Branching on symmetry in a 2-RDM bound: some out-of-plane π and unpaired electrons of Ti(CO)₂ with its C4–O5 bond stretched to 1.95 Å

Ti(CO)₂, bent to 120°, with its C4–O5 bond stretched from 1.15 to 1.95 Å. It lies in the xy plane. Bond lengths in Å: Ti–C2 1.97; C2–O3 1.15. We keep 8 electrons in 7 localized ROHF/def2-SVP orbitals of the quintet, and freeze the other 42. Filled in the mean field: 1 = πz(C2–O3), 2 = pz(O5). Half filled: 3 = p(C4), 4 = dyz(Ti), 5 = dxz(Ti), 6 = d(Ti) − p(C2) + p(O3). Empty: 7 = πz*(C2–O3).

H = Σ h_pq E_pq + ½ Σ (pq|rs)(E_pq E_rs − δ_qr E_ps), where E_pq = a_p†a_q + b_p†b_q, and a and b annihilate up and down electrons. Our bounds are for this finite model, defined by these rounded integrals, with h_pq = h_qp, (pq|rs) = (qp|rs) = (rs|pq) and all others zero. Repulsion integrals under 2 were replaced by their mean field. All energies are in millihartree.
h11 = −2245, h22 = −1952, h33 = −1911, h44 = −2163, h55 = −2181, h66 = −2015, h77 = −1880, h14 = −10, h15 = 16, h17 = −13, h24 = 11, h25 = 2, h27 = 4, h36 = 29, h45 = 6, h47 = 12, h57 = −6
(11|11) = 621, (11|22) = 91, (11|33) = 133, (11|44) = 184, (11|55) = 195, (11|66) = 323, (11|77) = 518, (22|22) = 731, (22|33) = 248, (22|44) = 155, (22|55) = 136, (22|66) = 118, (22|77) = 101, (33|33) = 493, (33|44) = 300, (33|55) = 268, (33|66) = 201, (33|77) = 158, (44|44) = 512, (44|55) = 516, (44|66) = 322, (44|77) = 242, (55|55) = 617, (55|66) = 347, (55|77) = 259, (66|66) = 360, (66|77) = 363, (77|77) = 554
(14|14) = 4, (15|15) = 4, (16|16) = 6, (17|17) = 140, (23|23) = 2, (24|24) = 5, (34|34) = 6, (35|35) = 2, (36|36) = 3, (45|45) = 21, (46|46) = 8, (47|47) = 15, (56|56) = 8, (57|57) = 18, (67|67) = 10
(11|14) = −25, (11|15) = 28, (11|17) = −101, (11|24) = −3, (11|45) = −12, (11|47) = 43, (11|57) = −45, (22|15) = −2, (22|17) = 6, (22|24) = 41, (22|25) = 10, (22|27) = −4, (22|45) = 6, (22|47) = −7, (22|57) = 5, (33|14) = 4, (33|15) = −6, (33|17) = 15, (33|24) = −14, (33|25) = −3, (33|36) = −3, (33|45) = 11, (33|47) = −19, (33|57) = 17, (44|14) = 12, (44|15) = −13, (44|17) = 29, (44|24) = −13, (44|25) = −3, (44|36) = −2, (44|47) = −49, (44|57) = 48, (55|14) = 13, (55|15) = −15, (55|17) = 32, (55|24) = −12, (55|25) = −3, (55|36) = −4, (55|45) = −5, (55|47) = −49, (55|57) = 63, (66|14) = 4, (66|15) = −4, (66|17) = 23, (66|24) = −7, (66|25) = −2, (66|36) = −3, (66|45) = −7, (66|47) = 2, (77|14) = −4, (77|15) = 6, (77|17) = 20, (77|24) = −4, (77|25) = −2, (77|36) = −2, (77|45) = −15, (77|47) = 38, (77|57) = −39
(14|15) = −4, (14|17) = 21, (14|47) = −3, (14|57) = 3, (15|17) = −22, (15|47) = 3, (15|57) = −3, (17|45) = −2, (17|47) = −3, (17|57) = 4, (23|34) = −2, (34|56) = −2, (45|57) = −2, (47|57) = −15

We want a narrow window on the energy E of the lowest quintet. Does symmetry help more than further positivity conditions? The variational 2-RDM (two-electron reduced density matrix) lower bound, or bootstrap, is a semidefinite program. Its unknowns are the one- and two-body moments (expectation values), and it minimizes ⟨H⟩ under conditions that the true state meets. The moments that it finds, the minimizer, need not be those of any state. They can be taken real, and averaged over spin rotations and the changes of orbitals' signs that leave H unchanged. For an open shell, averaging over rotations makes the program smaller but the bound weaker. We start with the sum rules ⟨N⟩ = 8, ⟨E_pq N⟩ = 8⟨E_pq⟩ and ⟨S²⟩ = 6, and with ⟨O†O⟩ ≥ 0 for every O that removes two electrons (the P condition), adds two (Q) or moves one (G). Our plan from the start is to branch on a symmetry. In the first step we compare that with some cheap conditions, and then we set a target for the gap. At each later step we try further conditions, going on to larger ones, up to a limit, if none gains much. We shortlist them by their results, and from that list keep the cheapest that meets the target, or else the cheapest that gains at least three quarters as much as the best.

For orbital 1, say, α1 = a1†a1, β1 = b1†b1, α1′ = 1 − α1, S1 is its spin, and z1, s1 and d1 project on zero, single and double occupation. A configuration lists the number of electrons in each orbital. The upper bound comes from a trial state, here the lowest quintet eigenvector, at −10100.465. Its main configurations, with their weights rounded down, are 2211110 97.5%, 0211112 1.9%, 1211111 0.21%, 0211211 0.08%, 0212111 0.07%, 1212110 0.02%. Numbers are computed in floating point unless they are called proved. Proved bounds are rounded outwards. Unproved energies and gains can be off by 1 in their last digit, as we round them so that they add up. Working uses the printed numbers, an expectation value given without working uses the unrounded moments, and a 0 may be a small number rounded.

Step 1. P, Q and G give −10102.090, which leaves a gap of 1.625. We show a few of the moments, rounded, in units of 10⁻⁴. We mostly pick ones that differ a lot from the trial state's, or that a test below depends on.
moment | meaning | trial state | minimizer
z1 | πz(C2–O3) empty | 215 | 237
S1·S3 | spin correlation of πz(C2–O3) and p(C4) | 5 | 100
S1·S6 | spin correlation of πz(C2–O3) and orbital 6 | 5 | 120
S4·S7 | spin correlation of dyz(Ti) and πz*(C2–O3) | −5 | −111
S5·S7 | spin correlation of dxz(Ti) and πz*(C2–O3) | −5 | −139
E74 | an electron from dyz(Ti) to πz*(C2–O3) | 2 | 137
E75 | an electron from dxz(Ti) to πz*(C2–O3) | −4 | −143
Against the trial state, the minimizer changes the terms of H that move no electrons by +6.08. Among the others, it saves most on moving an electron from dxz(Ti) to πz*(C2–O3) (−3.08), then an electron from dyz(Ti) to πz*(C2–O3) (−2.77), then a pair from πz(C2–O3) to πz*(C2–O3) (−1.78).

To find the numbered tests, we scan thousands of simple inequalities at the minimizer, and pick a few that it breaks, favouring short ones with a large estimated gain.

(1) The spin of orbital 6 can couple to πz(C2–O3) only while that holds one electron, and S1·S6 is −¾ in a singlet and ¼ in a triplet. So S1·S6 ≤ ¼ s1.
⟨¼ s1 − S1·S6⟩ = ¼(33) − 120 ≈ −112, which is impossible. The trial state gives 2.

Erdahl's T1 condition is ⟨O†O + OO†⟩ ≥ 0 for any sum O of products of three annihilators. The three-body terms cancel. Braces limit O to some orbitals. Three sets in braces give the orbitals for each of O's three factors. Doublet or quartet limits O to that spin. We can ask that a few orbitals have a positive reduced density matrix, with only the electron numbers and spins that the other orbitals can complete. Its higher moments are new unknowns, shared with any other condition on those orbitals.
A condition's cost is its number of Lagrange multipliers: one for an equation or inequality, and r(r + 1)/2 for each spin block with r rows, which makes 3724 for P, Q and G. Its least eigenvalue is that of its matrix at the current minimizer, in the moments' units, with a row for each distinct product of operators. Its gain is the rise in the bound when we add it and solve again. A density matrix has a row for each allowed state. Higher moments are chosen to make the least eigenvalue as large as possible, even where kept conditions share them.
To search for good orbitals for a type of condition, we estimate the gains of many choices, solve with up to three of the most promising, and list the best. Other candidates may just take the orbitals of a numbered test. In all we solve with 9 conditions, and list 5.
condition | cost | least eigenvalue | gain
(1) alone | 1 | – | 0.182
doublet T1 on {7}{1,4,5}{1,3,4,6} | 210 | −125 | 1.195
T1 on {1,4,5,7} | 220 | −107 | 1.054
density matrices of {1,2,6}, {1,4,6} and {1,6,7} | 228 | −25 | 0.726
T1 on {7}{1,3,4,7}{3,4,5,6} | 345 | −126 | 1.184

Now consider symmetry. Every term of H changes the number of electrons in {3,6} by an even amount, so an eigenstate can be taken to have a definite parity there, which is that of the number of singly occupied orbitals.
{3,6} is even in the trial state, which requires −s3 + s6 = 0. The minimizer has ⟨−s3 + s6⟩ = −9995 + 9893 = −102, which shows that it mixes in the other parity.

We can add the density matrix of such a set with both parities, or branch: solve once with only its even states and once with only its odd ones, and take the lower of the two bounds.
orbitals | both parities | even | odd | gain
{3,6} | −10102.089 | −10101.841 | −9986.767 | 0.249
As planned, we branch on {3,6}, which gains less than the best of the conditions above, even though we put a low cap on their cost. The density matrix with both parities already gives 0.001 of that gain. Adding all of T1 instead would gain 1.589 at a cost of 6958. The odd branch is already above the trial state, so only the even one needs more work, and its gap is 1.376. We set a target of 0.3. From now on, a density matrix keeps only the states that can occur in that branch.

Step 2.
moment | meaning | trial state | minimizer
d7 | πz*(C2–O3) doubly occupied | 199 | 227
S1·S6 | spin correlation of πz(C2–O3) and orbital 6 | 5 | 120
S5·S7 | spin correlation of dxz(Ti) and πz*(C2–O3) | −5 | −101
S6·S7 | spin correlation of orbital 6 and πz*(C2–O3) | 2 | 91
E75 | an electron from dxz(Ti) to πz*(C2–O3) | −4 | −106

T2 is like T1, but for products of a creator followed by two annihilators. The negative eigenvalues of the whole T1 matrix, over spin orbitals, add up to −2137 in those units, with most weight on products of the orbitals 157 (13%), 167 (13%), 147 (12%) and 137 (5%). Those of T2 add up to −7142, led by 7†57 (5%), 7†47 (5%), 1†16 (4%) and 7†67 (4%).

(2) The spin of orbital 6 can couple to πz*(C2–O3) only while that holds one electron. So S6·S7 ≤ ¼ s7.
⟨¼ s7 − S6·S7⟩ = ¼(35) − 91 ≈ −82, which is impossible. The trial state gives 7.7.

(3) While orbital 6 holds one electron, the other orbitals have spin 3/2 or 5/2, to make 2 in all. Then S6·S = ½(S² + S6² − (S − S6)²) is 3/2 or −1. So S6·S ≤ (3/2) s6.
⟨S6·S⟩ = ⟨¾ s6 + S1·S6 + S2·S6 + S3·S6 + S4·S6 + S5·S6 + S6·S7⟩ = ¾(9990) + 120 + 0 + 2465 + 2486 + 2487 + 91 = 15141.5
⟨(3/2) s6 − S6·S⟩ = (3/2)(9990) − 15141.5 = −156.5, which is impossible. The trial state gives 0.

(4) X = α1′ + α6 − α7 takes integer values, so X(X − 1) ≥ 0.
⟨½X(X − 1)⟩ = ⟨α7 + α1′α6 − α1′α7 − α6α7⟩ = 245 + 90 − 237 − 160 = −62, which is impossible. The trial state gives 4.9.

T2′ extends T2 by letting each of its two squares add its own single annihilators, on any of the same orbitals, to O.
We solve with 18 conditions, and list 11.
condition | cost | least eigenvalue | gain
(3) alone | 1 | – | 0.052
density matrix of {6,7} | 14 | −41 | 0.158
(2) for every choice of orbitals | 42 | – | 0.538
density matrix of {1,6,7} | 58 | −29 | 0.451
density matrices of {1,3,6} and {1,6,7} | 82 | −40 | 0.613
(4) for every choice of orbitals | 105 | – | 0.379
density matrix of {1,4,6,7} | 207 | −13 | 0.839
doublet T1 on {7}{1,4,5}{1,3,4,6} | 210 | −127 | 0.959
T2′ on {1,4,5,7}†{1,6}{6,7} | 819 | −152 | 0.907
T1 on {1,6,7}{3,6,7}{4,5,6} | 861 | −140 | 0.899
T1 on {1,3,4,6,7} | 875 | −137 | 0.933
We keep the density matrix of {1,4,6,7}, and the gap falls to 0.537.

Step 3.
moment | meaning | trial state | minimizer
z1 | πz(C2–O3) empty | 215 | 223
S1·S3 | spin correlation of πz(C2–O3) and p(C4) | 5 | 108
S5·S7 | spin correlation of dxz(Ti) and πz*(C2–O3) | −5 | −144
E75 | an electron from dxz(Ti) to πz*(C2–O3) | −4 | −88
E71² | a pair from πz(C2–O3) to πz*(C2–O3) | −2782 | −2821

The negative eigenvalues of T1 add up to −1540, led by 137 (17%), 157 (17%), 567 (4%) and 357 (4%). Those of T2 add up to −5591, led by 7†57 (6%), 7†37 (5%), 1†13 (5%) and 3†17 (5%).

(5) W = S1·S7 − 3 S1·S3 vanishes unless πz(C2–O3) has an unpaired electron. If only orbital 7 has one too, W ≥ −¾, and if only 3 has, W ≥ −¾. If both have, W is −½ in the quartet and ½ ± ½√13 in the doublets. So, rounding down, W ≥ −(11/8) s1.
⟨(11/8) s1 + S1·S7 − 3 S1·S3⟩ = (11/8)(32) + (−12) − 3(108) = −292, which is impossible. The trial state gives 11.5.

We solve with 10 conditions, and list 6.
condition | cost | least eigenvalue | gain
(5) alone | 1 | – | 0.062
T1 on {1}{3,4}{1,3,6,7} | 106 | −132 | 0.223
T2 on {1,7}†{1,3}{3,7} | 126 | −134 | 0.201
density matrices of {1,3,4}, {1,3,7} and {3,4,7} | 174 | −28 | 0.236
density matrix of {1,3,5,7} | 207 | −13 | 0.396
T2′ on {1,4,7}†{1,3}{3,7} | 480 | −137 | 0.228
We keep the density matrix of {1,3,5,7}, and the gap falls to 0.141.

That meets the target. Without branching, the same additions and the density matrix of {3,6} with both parities would leave 0.146. For comparison, the even branch would leave 0.026 with all of T1 at a cost of 6958, or 0.000 with all of T2′ at a cost of 74781.

For the member of the multiplet with Sz = S, which S₊ annihilates, instead of the average over rotations, P, Q and G alone would cost 10675 and leave an energy gap of 0.000.

For the conditions that we kept, the Lagrange multipliers write H as a constant plus terms with nonnegative expectation values (a sum-of-squares certificate, too long to print). Rounding them and the trial state, checking in exact arithmetic and rounding the result outwards proves that the odd branch is at least −9986.767, and that −10100.606 ≤ E ≤ −10100.464.
Evaluating the certificate in the trial state shows where the remaining gap is, rounded so as to add up: 0.017 in P, 0.013 in Q, 0.098 in G, 0.008 in the density matrix of {1,4,6,7} and 0.005 in the density matrix of {1,3,5,7}. The other condition has under 0.001.